Is the CCSD density matrix that of any state? Cyanamide (H₂NCN) with C–N2 at 2 Å, (8e, 8o)

The model geometry is Cs, with these bond lengths in Å: C–N1 1.33; C–N2 1.16; N1–H1, N1–H2 1.01. Angles: N1–C–N2 180°, H1–N1–C 118°, H1–N1–H2 116°. From there C–N2 is set to 2 Å, the pieces moving rigidly. H is the Coulomb Hamiltonian of 8 electrons in the 8 natural orbitals of a ¹A′ CASSCF/def2-SVP solution, with 7 inner orbitals (6 a′, 1 a″) kept full. This finite model is defined by its integrals in double precision, and its lower bounds say nothing about the continuum.

Orbitals (Cs labels; main atomic weights):
1 (a′): σ(C–N1); N1 2p 50%, C 2s 24%
2 (a′): σ(C–N2); N2 2p 36%, C 2s 35%
3 (a′): π(C–N2); N2 2p 72%, C 2p 25%
4 (a″): π(C–N2); N2 2p 55%, C 2p 43%
5 (a″): π*(C–N2); C 2p 52%, N2 2p 45%
6 (a′): π*(C–N); C 2p 60%, N2 2p 28%
7 (a′): σ*(C–N2); N2 2p 62%, C 2s 23%
8 (a′): σ*(C–N1); C 2p 40%, N1 2p 24%, N1 2s 16%

The determinant Φ with occupations |22220000⟩ lies at −147.3250 hartree. E is H's lowest singlet eigenvalue, in millihartree (mEh) from there, and −E will be called the correlation energy. Which positivity conditions do the CCSD moments break, and does that take the CCSD energy below E?

Energy bounds are rounded outwards (lower ones down, upper ones up), and the Hartree–Fock, MP2, CCSD and CCSD(T) energies towards E. The bounds' gaps, and the percentages that follow, come from the printed numbers.

⟨H⟩ is linear in the one- and two-electron density matrices (the moments), so its minimum under conditions that every state obeys is a lower bound, here certified in interval arithmetic. The minimizing moments are called the optimum. With annihilators a, occupations n = a†a and their total N, ⟨B†B⟩ ≥ 0 for any linear combination B of monomials aa (D), a†a† (Q) or a†a (G). For aaa (T1) or a†aa (T2), the three-electron terms cancel in ⟨B†B + BB†⟩ ≥ 0. The moments are spin-invariant, and obey the sum rules ⟨X(N − 8)⟩ = ⟨XS_z⟩ = 0 for X = 1 or a†a.

Full CI (924 ¹A′ functions) gives a state Ψ with the leading weights |22220000⟩ 0.602, |22202000⟩ 0.118, |22111100⟩ 0.059, |21211010⟩ 0.038, |22020200⟩ 0.038, |21120110⟩ 0.037. Ψ proves E ≤ −312.95 and is numerically exact, so a lower bound's gap to that is its own slack. MP2, CCSD (iterated from the CISD amplitudes) and CCSD(T) are floating-point values for the same H, on the restricted Hartree–Fock solution that Φ relaxes to. Its HOMO–LUMO gap is 0.34 hartree. In mEh from Φ, it lies at −74.48, MP2 at −225.69, CCSD at −293.08 and CCSD(T) at −306.66. Counted from Hartree–Fock, as is usual, the correlation energy would be only 238.47 mEh, and the shares of −E below would be 1.3 times as large.

The CCSD moments are symmetrized matrix elements between its left (Λ) and right states. They obey the sum rules and give its energy, but since the two states differ, squares need not be positive. Like the optima, they are uncertified. In this selection, n with no arrow counts both spins, and S is an orbital's spin.
rounded mean of | Ψ | CCSD | DQG+T1+T2 | DQG
n₁ | 1.985 | 1.986 | 1.984 | 1.977
n₂ | 1.802 | 1.879 | 1.796 | 1.806
n₃ | 1.713 | 1.855 | 1.699 | 1.692
n₄ | 1.546 | 1.599 | 1.556 | 1.536
n₅ | 0.453 | 0.401 | 0.444 | 0.473
n₆ | 0.282 | 0.136 | 0.295 | 0.286
n₇ | 0.205 | 0.132 | 0.212 | 0.211
n₈ | 0.013 | 0.012 | 0.014 | 0.020
a†₅↑a†₅↓a₄↓a₄↑ | −0.336 | −0.363 | −0.329 | −0.331
a†₆↑a†₆↓a₃↓a₃↑ | −0.218 | −0.154 | −0.215 | −0.215
a†₇↑a†₇↓a₂↓a₂↑ | −0.158 | −0.113 | −0.162 | −0.166
S₅·S₆ | −0.049 | −0.025 | −0.050 | −0.066
S₃·S₄ | −0.049 | −0.025 | −0.049 | −0.062

An eigenvalue is the least value of a condition's mean square over B with coefficients of norm 1. For the CCSD moments:
condition | eigenvalue | its operator B
D | −0.013 | 0.92 a₆↓a₆↑ − 0.27 a₅↓a₅↑ + 0.15 a₃↓a₃↑ − 0.12 a₄↓a₄↑ + …
Q | −0.012 | 0.92 a†₃↑a†₃↓ − 0.29 a†₄↑a†₄↓ + 0.15 a†₆↑a†₆↓ − 0.13 a†₅↑a†₅↓ + …
G | −0.030 | 0.54 a†₃↑a₆↑ + 0.54 a†₃↓a₆↓ − 0.35 a†₂↑a₇↑ − 0.35 a†₂↓a₇↓ − 0.17 a†₄↑a₅↑ + …
T1 | −0.013 | 0.70 a₆↑a₅↑a₂↑ + 0.65 a₇↑a₅↑a₃↑ + 0.17 a₅↑a₃↑a₂↑ + 0.16 a₆↑a₅↑a₃↑ − 0.15 a₇↑a₅↑a₂↑ + …
T2 | −0.050 | 0.45 a†₄↓a₅↓a₅↑ − 0.44 n₅↑a₄↑ − 0.43 n₅↓a₄↑ + 0.29 n₄↓a₄↑ + 0.25 a†₃↑a₆↑a₄↑ + …

CCSD violates D, for example on orbitals 3 [π(C–N2)] and 6 [π*(C–N)]. Take B₁ = a₃↓a₃↑ and B₂ = a₆↓a₆↑.
rounded mean of | Ψ | CCSD
B₁†B₁ = n₃↑n₃↓ | 0.791 | 0.879
B₂†B₂ = n₆↑n₆↓ | 0.076 | 0.020
B₁†B₂ = a†₃↑a†₃↓a₆↓a₆↑ | −0.218 | −0.154
In the last column the cross term's size exceeds the Cauchy–Schwarz limit √(0.879×0.020) = 0.133. For B = B₁ + 5B₂, ⟨B†B⟩ = 0.879 + 25×0.020 − 10×0.154 = −0.161, against 0.511 in Ψ.

CCSD violates Q, for example on orbitals 3, 4 [π(C–N2)] and 6 [π*(C–N)]. Take B₁ = a†₄↑a†₆↑ and B₂ = a†₃↑a†₄↑.
rounded mean of | Ψ | CCSD
B₁†B₁ = (1−n₄↑)(1−n₆↑) = 1 − n₄↑ − n₆↑ + n₄↑n₆↑ | 0.173 | 0.194
B₂†B₂ = (1−n₃↑)(1−n₄↑) = 1 − n₃↑ − n₄↑ + n₃↑n₄↑ | 0.035 | −0.001
B₁†B₂ = (1 − n₄↑)a†₃↑a₆↑ | 0.004 | 0.032
The last column's −0.001 for B₂ is already impossible, and the cross term makes it worse. For B = B₁ − 4B₂, ⟨B†B⟩ = 0.194 − 16×0.001 − 8×0.032 = −0.078, against 0.701 in Ψ.

CCSD violates G, for example on orbitals 2 [σ(C–N2)], 3 [π(C–N2)], 5 [π*(C–N2)], 6 [π*(C–N)] and 7 [σ*(C–N2)]. Take B₁ = n₅↑, B₂ = a†₃↑a₆↑ and B₃ = a†₂↑a₇↑.
rounded mean of | Ψ | CCSD
B₁†B₁ = n₅↑ | 0.227 | 0.200
B₂†B₂ = (1−n₃↑)n₆↑ = n₆↑ − n₃↑n₆↑ | 0.110 | 0.051
B₃†B₃ = (1−n₂↑)n₇↑ = n₇↑ − n₂↑n₇↑ | 0.073 | 0.044
B₁†B₂ = n₅↑a†₃↑a₆↑ | 0.004 | 0.032
B₁†B₃ = n₅↑a†₂↑a₇↑ | 0.002 | −0.028
B₂†B₃ = a†₆↑a₃↑a†₂↑a₇↑ = −a†₂↑a†₆↑a₇↑a₃↑ | 0.058 | 0.046
For B = B₁ − 3B₂ + 3B₃, the last column gives ⟨B†B⟩ = 0.200 + 9×0.051 + 9×0.044 − 6×0.032 − 6×0.028 − 18×0.046 = −0.133, against 0.818 in Ψ.

CCSD violates T1, for example on orbitals 2 [σ(C–N2)], 3 [π(C–N2)], 5 [π*(C–N2)], 6 [π*(C–N)] and 7 [σ*(C–N2)]. Take B₁ = a₅↑a₃↑a₂↑, B₂ = a₇↑a₅↑a₃↑ and B₃ = a₆↑a₅↑a₂↑ (braces are anticommutators).
rounded mean of | Ψ | CCSD
{B₁†, B₁} = n₂↑n₃↑n₅↑ + (1−n₂↑)(1−n₃↑)(1−n₅↑) = 1 − n₂↑ − n₃↑ − n₅↑ + n₂↑n₃↑ + n₂↑n₅↑ + n₃↑n₅↑ | 0.154 | 0.187
{B₂†, B₂} = n₃↑n₅↑n₇↑ + (1−n₃↑)(1−n₅↑)(1−n₇↑) | 0.080 | 0.051
{B₃†, B₃} = n₂↑n₅↑n₆↑ + (1−n₂↑)(1−n₅↑)(1−n₆↑) | 0.059 | 0.037
{B₁†, B₂} = [n₃↑n₅↑ − (1−n₃↑)(1−n₅↑)]a†₂↑a₇↑ = −(1 − n₃↑ − n₅↑)a†₂↑a₇↑ | 0.000 | −0.026
{B₁†, B₃} = −[n₂↑n₅↑ − (1−n₂↑)(1−n₅↑)]a†₃↑a₆↑ = (1 − n₂↑ − n₅↑)a†₃↑a₆↑ | 0.002 | −0.026
{B₂†, B₃} = [n₅↑ + (1−n₅↑)]a†₃↑a†₇↑a₆↑a₂↑ = a†₃↑a†₇↑a₆↑a₂↑ | −0.058 | −0.046
For B = B₁ + 3B₂ + 3B₃, the last column gives ⟨B†B + BB†⟩ = 0.187 + 9×0.051 + 9×0.037 − 6×0.026 − 6×0.026 − 18×0.046 = −0.161, against 0.373 in Ψ.

CCSD violates T2, for example on orbitals 2 [σ(C–N2)], 3, 4 [π(C–N2)], 6 [π*(C–N)] and 7 [σ*(C–N2)]. Take B₁ = a†₄↓a₃↑a₂↑, B₂ = a†₄↓a₇↑a₃↑ and B₃ = a†₄↓a₆↑a₂↑.
rounded mean of | Ψ | CCSD
{B₁†, B₁} = n₂↑n₃↑(1−n₄↓) + (1−n₂↑)(1−n₃↑)n₄↓ = n₄↓ + n₂↑n₃↑ − n₂↑n₄↓ − n₃↑n₄↓ | 0.130 | 0.172
{B₂†, B₂} = n₃↑(1−n₄↓)n₇↑ + (1−n₃↑)n₄↓(1−n₇↑) | 0.080 | 0.049
{B₃†, B₃} = n₂↑(1−n₄↓)n₆↑ + (1−n₂↑)n₄↓(1−n₆↑) | 0.063 | 0.040
{B₁†, B₂} = −[n₃↑(1−n₄↓) − (1−n₃↑)n₄↓]a†₂↑a₇↑ = −(n₃↑ − n₄↓)a†₂↑a₇↑ | 0.000 | 0.022
{B₁†, B₃} = [n₂↑(1−n₄↓) − (1−n₂↑)n₄↓]a†₃↑a₆↑ = (n₂↑ − n₄↓)a†₃↑a₆↑ | 0.000 | 0.025
{B₂†, B₃} = [(1−n₄↓) + n₄↓]a†₃↑a†₇↑a₆↑a₂↑ = a†₃↑a†₇↑a₆↑a₂↑ | −0.058 | −0.046
For B = B₁ − 3B₂ − 3B₃, the last column gives ⟨B†B + BB†⟩ = 0.172 + 9×0.049 + 9×0.040 − 6×0.022 − 6×0.025 − 18×0.046 = −0.137, against 0.373 in Ψ.

The lower bounds L are:
conditions | L | gap over −E | seconds
DQ | −1969.71 | 529% | 0.1
DQG | −346.75 | 11% | 0.2
DQG+T1 | −331.20 | 5.8% | 0.6
DQG+T1+T2 | −319.10 | 2.0% | 4.0
Each comes with an identity ⟨H⟩ − L = a sum of squares, which holds for any moments that obey the sum rules. Split by condition, the certificates found give, in mEh:
certificate | moments | D | Q | G | T1 | T2 | rounding | ⟨H⟩ − L
DQ | Ψ | 834.26 | 822.49 | – | – | – | 0.01 | 1656.76
DQ | CCSD | 851.93 | 824.69 | – | – | – | 0.01 | 1676.63
DQG | Ψ | 3.08 | 5.07 | 25.65 | – | – | 0.00 | 33.80
DQG | CCSD | 3.78 | 5.83 | 44.07 | – | – | −0.01 | 53.67
DQG+T1 | Ψ | 0.72 | 1.83 | 7.82 | 7.87 | – | 0.01 | 18.25
DQG+T1 | CCSD | 0.56 | 1.86 | 26.46 | 9.24 | – | 0.00 | 38.12
DQG+T1+T2 | Ψ | 0.35 | 0.13 | 1.94 | 0.05 | 3.67 | 0.01 | 6.15
DQG+T1+T2 | CCSD | 0.66 | 0.63 | 12.66 | 0.07 | 12.00 | 0.00 | 26.02

CCSD is at least 19.87 mEh above E (about 6.3% of −E), although no state has its moments. CCSD(T) is at least 6.29 mEh above E (about 2.0% of −E). MP2 is at least 87.26 mEh above E (about 28% of −E).